Necessary and sufficient conditions for the finite-range well r⁴(1 − r) to bind

In the continuum in three dimensions, H = −∇² − g v(r) (ħ = 1, mass ½), with v(r) = r⁴(1 − r) for r < 1 and v = 0 beyond. For angular momenta ℓ = 0, 1, 2, 5, 6, 7 and 12, bound the coupling at which the first bound state appears.

Bounds and their coefficients are rounded outwards (lower bounds down, sufficient couplings up). The table of lower bounds and the errors come from the printed numbers.

With t = ln r and λ = ℓ + ½, a sector binds exactly when some w(t), which stands for √r times the radial function, has ∫(w′² + λ²w²) dt < g∫q w² dt, where q = r²v. Hölder's inequality and the sharp Sobolev inequality on the line then require g^p I(p) ≥ C(2λ)^(2p−1), with I(p) = ∫q^p dt and C = p^p Γ(p)²/((p − 1)^(p−1) Γ(2p)) (Glaser–Martin–Grosse–Thirring). p = 1 is Bargmann's condition.

I(1) = ∫₀¹ [r⁵ − r⁶] dr = 1/6 − 1/7 = 1/42 ≈ 0.0238095, so g ≥ 84λ
I(5/4) ≈ 0.0102245, so g ≥ 100.84λ^(6/5)
I(3/2) ≈ 0.00450434, so g ≥ 93.632λ^(4/3)
I(2) = ∫₀¹ [r¹¹ − 2r¹² + r¹³] dr = 1/12 − 2/13 + 1/14 = 1/1092 ≈ 0.000915751, so g ≥ 76.315λ^(3/2)
I(3) = ∫₀¹ [r¹⁷ − 3r¹⁸ + 3r¹⁹ − r²⁰] dr = 1/18 − 3/19 + 3/20 − 1/21 = 1/23940 ≈ 0.0000417711, so g ≥ 55.652λ^(5/3)
I(4) = ∫₀¹ [r²³ − 4r²⁴ + 6r²⁵ − 4r²⁶ + r²⁷] dr = 1/24 − 4/25 + 3/13 − 4/27 + 1/28 = 1/491400 ≈ 2.03500×10⁻⁶, so g ≥ 45.430λ^(7/4)
I(6) = ∫₀¹ [r³⁵ − 6r³⁶ + 15r³⁷ − 20r³⁸ + 15r³⁹ − 6r⁴⁰ + r⁴¹] dr = 1/36 − 6/37 + 15/38 − 20/39 + 3/8 − 6/41 + 1/42 = 1/188848296 ≈ 5.29526×10⁻⁹, so g ≥ 35.736λ^(11/6)
p → ∞ is Hardy's bound. q peaks at r ≈ 0.857, where dq/dr = 6r⁵ − 7r⁶ vanishes, and q ≤ 0.056653 gives g ≥ 17.651λ².

The resulting lower bounds on g are:
ℓ | p = 1 | 5/4 | 3/2 | 2 | 3 | 4 | 6 | ∞
0 | 42.0 | 43.8 | 37.1 | 26.9 | 17.5 | 13.5 | 10.0 | 4.41
1 | 126 | 164.0 | 160.7 | 140 | 109 | 92.3 | 75.1 | 39.7
2 | 210 | 302 | 317.6 | 301 | 256 | 225 | 191 | 110
5 | 462 | 779 | 909 | 984 | 953 | 897 | 813 | 533
6 | 546 | 953 | 1135 | 1264 | 1259 | 1202 | 1105 | 745
7 | 630 | 1131 | 1374 | 1567 | 1599 | 1544 | 1436 | 992
12 | 1050 | 2088 | 2716 | 3372 | 3746 | 3775 | 3665 | 2757

Martin's s-wave condition is g² ∫v dr ∫r²v dr ≥ 1. Here ∫v dr = 1/5 − 1/6 = 1/30 ≈ 0.0333333 and ∫r²v dr = 1/7 − 1/8 = 1/56 ≈ 0.0178571, so g ≥ 40.9.

Any trial w gives a sufficient coupling, the left side's integral over the right's. Calogero's has a kink at r = R, and the Sobolev optimizers are smooth.
ℓ = 0: √min(r/R, R/r) with R = 0.78 gives 1/0.020450, or 48.9. √sech(ln(r/0.74)) gives (3π/8)/0.0232905, or 50.6.
ℓ = 1: min(r/R, R/r)^(3/2) with R = 0.8 gives 3/0.015870, or 190. √sech(3 ln(r/0.77)) gives (9π/8)/0.0206860, or 170.9.
ℓ = 2: min(r/R, R/r)^(5/2) with R = 0.81 gives 5/0.012905, or 388. √sech(5 ln(r/0.78)) gives (15π/8)/0.0179349, or 328.5.
ℓ = 5: min(r/R, R/r)^(11/2) with R = 0.82 gives 11/0.0081489, or 1350. sech(11 ln(r/0.8)/2) gives (44/3)/0.0143677, or 1020.9.
ℓ = 6: min(r/R, R/r)^(13/2) with R = 0.83 gives 13/0.0072307, or 1798. sech(13 ln(r/0.81)/2) gives (52/3)/0.0130496, or 1329.
ℓ = 7: min(r/R, R/r)^(15/2) with R = 0.83 gives 15/0.0064895, or 2312. sech²(15 ln(r/0.8)/4) gives 24/0.0143977, or 1667.
ℓ = 12: min(r/R, R/r)^(25/2) with R = 0.84 gives 25/0.0042435, or 5892. sech³(25 ln(r/0.82)/6) gives (320/7)/0.0118129, or 3870.

A validated node count gives the true thresholds, and relative errors are measured from the middle of its interval. The table has them for the better upper bound and for the best finite p above. Its last columns share out the latter's loss, unless that is negligible, between the two inequalities, in the true state (uncertified).
ℓ | between | upper bound's error | p | its error | Hölder's share | Sobolev's
0 | 46.82 and 46.83 | 4.4% | 5/4 | 6.5% | 80% | 20%
1 | 168.60 and 168.61 | 1.4% | 5/4 | 2.7% | 81% | 19%
2 | 326.74 and 326.75 | 0.54% | 3/2 | 2.8% | 85% | 15%
5 | 1013.41 and 1013.42 | 0.74% | 2 | 2.9% | 81% | 19%
6 | 1312.2 and 1312.3 | 1.3% | 2 | 3.7% | 75% | 25%
7 | 1646.0 and 1646.1 | 1.3% | 3 | 2.9% | 74% | 26%
12 | 3837.4 and 3837.5 | 0.85% | 4 | 1.6% | 71% | 29%